Chiral XY chain with a biquadratic coupling in the potential 1.5(1 − cos x) + 0.8(1 − cos 2x)

An infinite classical chain has planar spins at angles xᵢ, and H = Σ [W(xᵢ₊₁ − xᵢ) + V(xᵢ)], with W(d) = 1 − cos(d − a) + 0.2(1 − cos 2d) and V(x) = 1.5(1 − cos x) + 0.8(1 − cos 2x). Bound the least energy per site, E₀, over all configurations and mean twists, for a = 30°, 65°, 100°, 125°, 135° and 170°.

Bounds are rounded outwards (lower ones down, upper ones up). Gaps come from the printed bounds.

Give the link from x to y the energy W(y − x) + (V(x) + V(y))/2 + u(y) − u(x). For any bounded u the last two terms telescope, so the cheapest link bounds E₀ from below. The symmetry (x, y) → (−y, −x) allows an odd u, so take u = Σ bₘ sin mx, with m = 1 to n. A linear program chooses the bₘ, and interval arithmetic on a refined grid, with a bound on the curvature between its points, proves each minimum. By periodicity only |y − x − a| ≤ π matters.

For a = 30°, the trial state, from a search of periodic ones, has every x = 0°. It gives E₀ ≤ 0.13398, while states with mean steps of 72° and 51.4° lie 940% and 970% higher (such comparisons use unrounded energies, and omit rivals with periods over 7 sites, which can lie closer or slightly lower). With u = 0 a cheapest link runs from about −5° to 5°, and changes sin x by 0.17, which a chain cannot do on average. Percentages are relative to the upper bound.

n | bₘ | lower bound | gap
0 | – | 0.0902 | 33%
1 | 0.5 | 0.13397 | 0.0075%

For a = 65°, the trial state has every x = 0°. It gives E₀ ≤ 0.57739, while states with mean steps of 60° and 72° lie 120% and 144% higher. With u = 0 a cheapest link runs from about −11° to 11°, and changes sin x by 0.38.

n | bₘ | lower bound | gap
0 | – | 0.410 | 29%
1 | 0.9 | 0.57737 | 0.0035%

For a = 100°, the trial state has every x = 0°. It gives E₀ ≤ 1.17365, while states with mean steps of 60° and 72° lie 24% and 29% higher. With u = 0 a cheapest link runs from about −15° to 15°, and changes sin x by 0.52.

n | bₘ | lower bound | gap
0 | – | 0.916 | 22%
1 | 1.0 | 1.17358 | 0.0060%

For a = 125°, the trial state has every x = 0°. It gives E₀ ≤ 1.57358, while states with mean steps of 51.4° and 72° lie 2.5% and 3.6% higher. With u = 0 a cheapest link runs from about −16° to 16°, and changes sin x by 0.55.

n | bₘ | lower bound | gap
0 | – | 1.344 | 15%
1 | 0.687 | 1.56742 | 0.39%
2 | 0.6, 0.1 | 1.57344 | 0.0089%

For a = 135°, the trial state takes x = 12.5°, 180°, 347.5° and repeats 360° further on, a mean step of 120°. It gives E₀ ≤ 1.66173, while states with mean steps of 102.9° and 90° lie 0.31% and 0.55% higher. With u = 0 a cheapest link runs from about −16° to 16°, and changes sin x by 0.55. A step is skipped if the linear program's unrounded optimum gains under 0.1% on the step before.

n | bₘ | lower bound | gap
0 | – | 1.516 | 8.8%
1 | 0.332 | 1.65316 | 0.52%
2 | – | gains under 0.1% | –
3 | −0.327, 0.007, 0.228 | 1.65828 | 0.21%
5 | not listed | 1.66168 | 0.0030%

For a = 170°, the trial state takes x = 0°, 180° and repeats 360° further on, a mean step of 180°. It gives E₀ ≤ 1.51520, while states with mean steps of 154.3° and 144° lie 4.2% and 5.9% higher. With u = 0 a cheapest link runs from about 1° to 177°.

n | bₘ | lower bound | gap
0 | – | 1.50893 | 0.41%
1 | – | gains under 0.1% | –
2 | 0, −0.1 | 1.51504 | 0.011%

The lower bounds took 2 s.